N-representability conditions beyond T1 and T2: 4 electrons in 6 orbitals of BeB⁺ at 1.85 Å

BeB⁺, with its nuclei 1.85 Å apart along z. We keep 4 electrons in 6 atom-centred combinations of ROHF/cc-pVDZ orbitals of the triplet, and freeze the other 4. They are 1 = s(Be), 2 = sp(B→Be), 3 = sp(B), 4 = px(Be), 5 = px(B), 6 = py(B).

H = Σ h_pq E_pq + ½ Σ (pq|rs)(E_pq E_rs − δ_qr E_ps), where E_pq = a_p†a_q + b_p†b_q, and a and b annihilate up and down electrons. Our bounds are for this finite model, defined by these rounded integrals, with h_pq = h_qp, (pq|rs) = (qp|rs) = (rs|pq) and all others zero. All energies are in millihartree.
h11 = −1426, h22 = −1894, h33 = −1634, h44 = −1239, h55 = −1635, h66 = −1631, h12 = −300, h13 = 43, h23 = −71, h45 = −80
(11|11) = 437, (11|22) = 368, (11|33) = 256, (11|44) = 373, (11|55) = 293, (11|66) = 289, (22|22) = 674, (22|33) = 420, (22|44) = 283, (22|55) = 505, (22|66) = 503, (33|33) = 539, (33|44) = 207, (33|55) = 440, (33|66) = 446, (44|44) = 383, (44|55) = 239, (44|66) = 229, (55|55) = 492, (55|66) = 444, (66|66) = 499
(12|12) = 8, (13|13) = 19, (14|14) = 72, (15|15) = 5, (16|16) = 4, (23|23) = 16, (24|24) = 2, (25|25) = 81, (26|26) = 78, (34|34) = 5, (35|35) = 50, (36|36) = 51, (45|45) = 4, (46|46) = 1, (56|56) = 26
(11|12) = 16, (11|13) = −42, (11|23) = −18, (11|45) = 10, (22|12) = 3, (22|13) = −2, (22|23) = −29, (22|45) = 5, (33|12) = −7, (33|13) = 48, (33|23) = 13, (33|45) = −10, (44|12) = 6, (44|13) = −38, (44|23) = −11, (44|45) = 2, (55|12) = −2, (55|13) = 19, (55|23) = 10, (55|45) = −2, (66|12) = −3, (66|13) = 21, (66|23) = 11, (66|45) = −2
(12|13) = −5, (12|23) = −2, (12|45) = 4, (13|23) = 5, (13|45) = −3, (14|15) = 11, (14|25) = 22, (14|34) = −16, (14|35) = 7, (15|24) = 2, (15|25) = 7, (15|34) = −2, (15|35) = 7, (16|26) = 6, (16|36) = 7, (23|45) = −2, (24|25) = 3, (24|35) = −1, (25|34) = −8, (25|35) = 36, (26|36) = 36, (34|35) = −7

We want a narrow window on the energy E of the lowest triplet. What should we reach for if even the three-index conditions T1 and T2 aren't enough? The variational 2-RDM (two-electron reduced density matrix) lower bound, or bootstrap, is a semidefinite program. Its unknowns are the one- and two-body moments (expectation values), and it minimizes ⟨H⟩ under conditions that the true state meets. The moments that it finds, the minimizer, need not be those of any state. They can be taken real, and averaged over spin rotations and the changes of orbitals' signs that leave H unchanged. For an open shell, averaging over rotations makes the program smaller but the bound weaker. We start with the sum rules ⟨N⟩ = 4, ⟨E_pq N⟩ = 4⟨E_pq⟩ and ⟨S²⟩ = 2, and with ⟨O†O⟩ ≥ 0 for every O that removes two electrons (the P condition), adds two (Q) or moves one (G). Once we have added the three-index conditions, we set a target for the gap. At each step we try several further conditions, and keep the cheapest that meets the target, or else the cheapest that gains at least two thirds as much as the best.

For orbital 1, say, n1 = E11, q1 = n1 − 1, S1 is its spin, and s1 and d1 project on single and double occupation. A configuration lists the number of electrons in each orbital. The upper bound comes from a trial state, here the lowest triplet eigenvector, at −5027.503. Its main configurations, with their weights rounded down, are 111010 34.0%, 111100 17.0%, 021010 13.8%, 021100 12.5%, 201010 11.4%, 201100 2.9%. Numbers are computed in floating point unless they are called proved. Proved bounds are rounded outwards. Unproved energies and gains can be off by 1 in their last digit, as we round them so that they add up. Working uses the printed numbers, an expectation value given without working uses the unrounded moments, and a 0 may be a small number rounded.

P, Q and G give −5039.802, which leaves a gap of 12.299. We show a few of the moments, rounded, in units of 10⁻³. We mostly pick ones that differ a lot from the trial state's, or that a test below depends on.
moment | meaning | trial state | minimizer
d6 | py(B) doubly occupied | 11 | 25
n6 | electrons in py(B) | 23 | 56
s5 | px(B) singly occupied | 638 | 597
S2·S3 | spin correlation of sp(B→Be) and sp(B) | −49 | −72
S3·S6 | spin correlation of sp(B) and py(B) | 0 | 8
E32 | an electron from sp(B→Be) to sp(B) | 238 | 259
E62² | a pair from sp(B→Be) to py(B) | −83 | −133
Against the trial state, the minimizer changes the terms of H that move no electrons by −7.82. Among the others, it saves most on moving an electron from sp(B→Be) to sp(B) (−4.96), then a pair from sp(B→Be) to py(B) (−3.87), then two electrons from sp(B→Be) and sp(B) to py(B) (−2.72).

Erdahl's T1 condition is ⟨O†O + OO†⟩ ≥ 0 for any sum O of products of three annihilators. The three-body terms cancel. T2 is like T1, but for products of a creator followed by two annihilators. The negative eigenvalues of the whole T1 matrix, over spin orbitals, add up to −137 in those units, with most weight on products of the orbitals 334 (8%), 256 (7%), 336 (7%) and 335 (7%). Those of T2 add up to −783, led by 2†33 (3%), 2†12 (3%), 6†36 (3%) and 2†25 (2%).

To find the numbered tests, we scan thousands of simple inequalities at the minimizer, and pick a few that it breaks, favouring short ones with a large estimated gain.

(1) The spin of sp(B) can couple to py(B) only while that holds one electron, and S3·S6 is −¾ in a singlet and ¼ in a triplet. So S3·S6 ≤ ¼ s6.
⟨¼ s6 − S3·S6⟩ = ¼(6) − 8 = −6.5, which is impossible. The trial state gives 0.

(2) While py(B) holds one electron, the other orbitals have spin ½ or 3/2, to make 1 in all. Then S6·S = ½(S² + S6² − (S − S6)²) is 1 or −½. So S6·S ≤ s6.
⟨S6·S⟩ = ⟨¾ s6 + S1·S6 + S2·S6 + S3·S6 + S4·S6 + S5·S6⟩ = ¾(6) + 2 + 1 + 8 + 4 + 5 = 24.5
⟨s6 − S6·S⟩ = 6 − 24.5 = −18.5, which is impossible. The trial state gives 0.

T2′ extends T2 by letting each of its two squares add its own single annihilators, on any of the same orbitals, to O.
Adding all of T1, which costs 2695, leaves 9.037. Adding all of T2′ as well, which costs 30201, leaves 0.807.

Step 1. Together they give −5028.310, which leaves a gap of 0.807. We set a target of 0.04. The unit is now 10⁻⁵.
moment | meaning | trial state | minimizer
d6 | py(B) doubly occupied | 1136 | 1217
q3 | excess electrons in sp(B) | −4181 | −3712
S2·S5 | spin correlation of sp(B→Be) and px(B) | 958 | 1149
S3·S6 | spin correlation of sp(B) and py(B) | 0 | 51
E31 | an electron from s(Be) to sp(B) | −8811 | −9053
Against the trial state, the minimizer changes the terms of H that move no electrons by −1.46. Among the others, it saves most on moving an electron from s(Be) to sp(B) (−0.53), then two electrons from sp(B→Be) and sp(B) to py(B) (−0.21), then two electrons from sp(B→Be) and sp(B) to px(B) (−0.19).

(3) The spin of sp(B) can couple to py(B) only while that holds one electron. So S3·S6 ≤ ¼ s6.
⟨¼ s6 − S3·S6⟩ = ¼(146) − 51 = −14.5, which is impossible. The trial state gives 0.

We can ask that a few orbitals have a positive reduced density matrix, with only the electron numbers and spins that the other orbitals can complete. Its higher moments are new unknowns, shared with any other condition on those orbitals. Three-positivity is ⟨O†O⟩ ≥ 0 for every O with terms of degree one and three, with the three-body moments as new unknowns.
A condition's cost is its number of Lagrange multipliers: one for an equation or inequality, and r(r + 1)/2 for each spin block with r rows, which makes 2034 for P, Q and G. Its least eigenvalue is that of its matrix at the current minimizer, in the moments' units, with a row for each distinct product of operators. Its gain is the rise in the bound when we add it and solve again. A density matrix has a row for each allowed state. Higher moments are chosen to make the least eigenvalue as large as possible, even where kept conditions share them.
To search for good orbitals for a type and size of condition, we find its least eigenvalue on up to 20 sets, and try those where it is lowest. Other candidates may just take the orbitals of a numbered test.
condition | cost | least eigenvalue | gain
(3) for every choice of orbitals | 30 | – | 0.009
density matrix of {1,2,3} | 77 | −31 | 0.130
density matrix of {1,2,3,4} | 426 | −13 | 0.399
density matrix of {1,2,3,5} | 426 | −12 | 0.318
density matrix of {1,2,3,6} | 426 | −13 | 0.272
density matrices of all triples | 1540 | −31 | 0.301
three-positivity on {2,3,4,5} | 5732 | −29 | 0.018
three-positivity on {1,2,3,4,5} | 21330 | −58 | 0.637
three-positivity on {1,2,3,5,6} | 21330 | −39 | 0.405
We keep three-positivity on {1,2,3,4,5}, and the gap falls to 0.170.

Step 2.
moment | meaning | trial state | minimizer
d6 | py(B) doubly occupied | 1136 | 1158
q5n6 | excess electrons in px(B) times electrons in py(B) | −1110 | −1366
S3·S6 | spin correlation of sp(B) and py(B) | 0 | 33
S5·S6 | spin correlation of px(B) and py(B) | 0 | 27
E31 | an electron from s(Be) to sp(B) | −8811 | −8878

(4) While py(B) holds one electron, the other orbitals have spin ½ or 3/2, to make 1 in all. Then S6·S = ½(S² + S6² − (S − S6)²) is 1 or −½. So S6·S ≤ s6.
⟨S6·S⟩ = ⟨¾ s6 + S1·S6 + S2·S6 + S3·S6 + S4·S6 + S5·S6⟩ = ¾(94) + (−5) + 14 + 33 + 3 + 27 = 142.5
⟨s6 − S6·S⟩ = 94 − 142.5 = −48.5, which is impossible. The trial state gives 0.

(5) The spin of px(B) can couple to py(B) only while that holds one electron. So S5·S6 ≤ ¼ s6.
⟨¼ s6 − S5·S6⟩ = ¼(94) − 27 = −3.5, which is impossible. The trial state gives 0.

The Brillouin conditions are ⟨[H, E_pq]⟩ = 0, which holds in any eigenstate.
condition | cost | least eigenvalue | gain
(4) alone | 1 | – | 0.011
Brillouin conditions | 15 | – | 0.000
(5) for every choice of orbitals | 30 | – | 0.007
density matrix of {2,3,6} | 77 | −3.1 | 0.032
density matrix of {1,2,3,4} | 426 | −2.3 | 0.050
density matrix of {1,2,3,6} | 426 | −3.0 | 0.126
density matrix of {2,3,5,6} | 426 | −1.4 | 0.066
three-positivity on {1,2,3,6} | 5732 | −16 | 0.082
three-positivity on {1,2,3,5,6} | 21330 | −21 | 0.139
three-positivity on {2,3,4,5,6} | 21330 | −18 | 0.076
We keep three-positivity on {1,2,3,5,6}, and the gap falls to 0.031.

These two additions cost 42660, and meet the target. Leaving out each addition in turn would lose 0.371 and 0.139. With our additions but without T2′, the gap would be 0.057. For the member of the multiplet with Sz = S, which S₊ annihilates, instead of the average over rotations, P, Q, G, T1 and T2′ alone would leave 0.000.

For the member of the multiplet with Sz = S, which S₊ annihilates, instead of the average over rotations, P, Q and G alone would cost 5772 and leave an energy gap of 0.665.

For the conditions that we kept, the Lagrange multipliers write H as a constant plus terms with nonnegative expectation values (a sum-of-squares certificate, too long to print). Rounding them and the trial state, checking in exact arithmetic and rounding the result outwards proves −5027.535 ≤ E ≤ −5027.503.
Evaluating the certificate in the trial state shows where the remaining gap is, rounded so as to add up: 0.001 in P, 0.014 in three-positivity on {1,2,3,4,5} and 0.016 in three-positivity on {1,2,3,5,6}. The other conditions have under 0.001 each.